Proving the ground-state spin of a Möbius ladder with 3 rungs as the repulsion varies

The six sites have one orbital each, and the nine bonds are 1–2–3–4–5–6, 1–4, 1–6, 2–5 and 3–6. The Hamiltonian is H = −t Σ hᵢⱼ + U Σ nᵢ↑nᵢ↓, where hᵢⱼ = Σσ (c†ᵢσ cⱼσ + h.c.) hops along a bond. Here t = 1, so energies are in units of t.

E(S) is the finite model's lowest energy with four electrons and total spin S. Which spin is lowest at each point of 2 ≤ U ≤ 8?

Lower bounds are rounded down (after a tiny safety margin that can shift even round values), intervals where the spin is proved are rounded inwards, and those that contain a crossing outwards. Percentages come from the printed intervals.

The one-electron levels are ±3 and 0 (four times), so four free electrons leave an open shell, with two in the four orbitals at 0. Values on a grid prove nothing in between, but each E is a minimum of functions linear in U, and so is concave. It therefore lies above the chord through any two lower bounds, between their points, and below the straight line ⟨H(U)⟩ of any one trial state, whose slope is that state's number of doubly occupied sites. The lower bounds below come from verified Cholesky factorizations (the numbers of multiplets are 105 for S = 0 and 105 for S = 1; 0.1 s in all), and the lines from the lowest state at each point, rounded upwards.

U | E(0) ≥ | line above E(0) | E(1) ≥ | line above E(1) | other spins ≥
2 | −5.2406 | −5.8108 + 0.2852U | −5.2198 | −5.8013 + 0.2908U | −3.0001
3 | −4.9888 | −5.6538 + 0.2218U | −4.9680 | −5.6179 + 0.2167U | −3.0001
4 | −4.7915 | −5.4922 + 0.1752U | −4.7796 | −5.432 + 0.1632U | −3.0001
4.6 | −4.6932 | −5.398 + 0.1533U | −4.6893 | −5.3276 + 0.1388U | −3.0001
5 | −4.6345 | −5.3374 + 0.1407U | −4.6366 | −5.2621 + 0.1252U | −3.0001
6 | −4.5075 | −5.1945 + 0.1146U | −4.5258 | −5.1138 + 0.0981U | −3.0001
8 | −4.3168 | −4.9497 + 0.0792U | −4.3673 | −4.8781 + 0.0639U | −3.0001

The lines above E(1) from U = 6 and 8 meet at U ≈ 6.8918, at a height of −4.4377. The nearest rival chord, under E(0), is at −4.4225 there and clears both ends too, so S = 1 on that whole interval. Between U = 4.6 and 5, the chord under E(1) minus the line −5.398 + 0.1533U above E(0) goes from 0.00352 to −0.0051, which gives S = 0 from 4.6 up to 4.76. Between U = 5 and 4.6, the chord under E(0) minus the line −5.2621 + 0.1252U above E(1) goes from 0.0016 to −0.00702, which gives S = 1 from 5 down to 4.93. The points were chosen one at a time, each near the middle of a long stretch that was still open. Using every interval's chords and the lines from its two ends, they decide this much:

point added | proved | share of the range left open
2 and 8 | S = 0 on (2, 2.14); S = 1 on (7.45, 8) | 89%
4 | S = 0 on (2, 2.31) and (3.74, 4.16); S = 1 on (7.09, 8) | 73%
6 | S = 0 on (2, 2.31) and (3.74, 4.24); S = 1 on (5.6, 8) | 47%
3 | S = 0 on (2, 4.24); S = 1 on (5.6, 8) | 23%
5 | S = 0 on (2, 4.36); S = 1 on (4.95, 8) | 9.8%
4.6 | S = 0 on (2, 4.76); S = 1 on (4.93, 8) | 2.8%

The singlet and the triplet cross somewhere in 4.76 ≤ U ≤ 4.93. At U = 5 their lines' slopes are 0.1407 and 0.1252, so raising U favours the triplet.